Young-diagram inequalities for the SU(4) sawtooth chain

For each n ∈ ℤ, the sites aₙ and bₙ have four states (colours), P swaps two sites, and

H = Σₙ [P(aₙ, bₙ) + P(bₙ, aₙ₊₁) + 2 P(aₙ, aₙ₊₁)].

Bound the ground-state energy per cell, e, in exact rationals.

Bounds and percentage ranges are rounded outwards (lower ends down, upper ends up), but values after ≈ are rounded to the nearest. The gap and percentages come from the printed bounds.

Averaged over n, let x = ⟨P(aₙ, bₙ) + P(bₙ, aₙ₊₁)⟩/2 and y = ⟨P(aₙ, aₙ₊₁)⟩, so that e = 2x + 2y. A block here is two groups of sites, with one coupling inside each and one between them. The sum P(A) of all swaps in a group equals Σ(column − row) over the boxes of its Young diagram, which has at most four rows and is written by row lengths. The swaps across are P(A; B) = P(A ∪ B) − P(A) − P(B), and α⊗β → γ gives the diagrams of A, B and A ∪ B. A block's lowest level, averaged over its images under the lattice's symmetries, is a linear inequality on the means, and a linear program combines these.

Single bonds give x ≥ −1 and y ≥ −1, so e ≥ −2 − 2 = −4. Such blocks of three or four gain nothing in x and y alone.

Blocks of five sites:
- P(a₁, b₁, b₂, a₃; a₂) is least for [211]⊗[1] → [2111], at −5 + 2 = −3, so x + y ≥ −3/2 (the last optimum had −2).
Then e = 2(x + y) ≥ −3. An optimal point is x = −9/10, y = −3/5. Such blocks of six gain nothing in x and y alone.

All two-group blocks of up to six among seven consecutive sites (ordered a₁, b₁, a₂, …), with 9 unknowns, give e ≥ −110/37 ≈ −2.9730 from 6 inequalities, a separate certificate that is not printed.

From above, take products of antisymmetrized blocks. A swap is −1 inside one, and between blocks its mean is the chance of equal colours. Periods of 1, 2, 3 and 4 cells were searched.
- Single sites, repeated every two cells: give colour 1 to a₁, colour 2 to b₁, b₂ and colour 3 to a₂. Then x = 0 and y = 0, so e ≤ 0.
- Pairs, repeated every two cells: antisymmetrize a₁b₁ in colours {1, 2} and a₂b₂ in colours {3, 4}. Then x = (−2×1 + 2×0)/4 = −1/2 and y = 0, so e ≤ −1.
- Up to four sites, repeated every two cells: antisymmetrize a₁b₁a₂b₂ in a singlet. Then x = (−3×1 + 1/4)/4 = −11/16 and y = (−1 + 1/4)/2 = −3/8, so e ≤ −17/8 = −2.125.

Numerically, weighted clusters of 8 sites certify e ≥ −2.712 (3 s), and a matrix-product state of bond dimension 32 certifies e ≤ −2.523 (5 s). The gap between the rational bounds −110/37 (from all two-group blocks) and −17/8 is 0.848, about 24% of the best upper bound's depth below the infinite-temperature energy of 1. By the numerical bounds, the rational lower bound's own error is 30 to 54% of that gap.

The matrix-product state has x = −0.753 and y = −0.509 (uncertified).

With coupling J on the y bonds, e = 2x + Jy. Keep to coupled pairs. Other blocks then matter too:
- 2P(a₁, a₂; b₁) − P(a₁, a₂) is least for [11]⊗[1] → [111], at 2(−3 + 1) − (−1) = −3, tied with [2]⊗[1] → [21], so 4x − y ≥ −3.

J | optimal x, y | e ≥
0 to 2 | −9/10, −3/5 | −9/5 − (3/5)J
2 to 4 | −1/2, −1 | −1 − J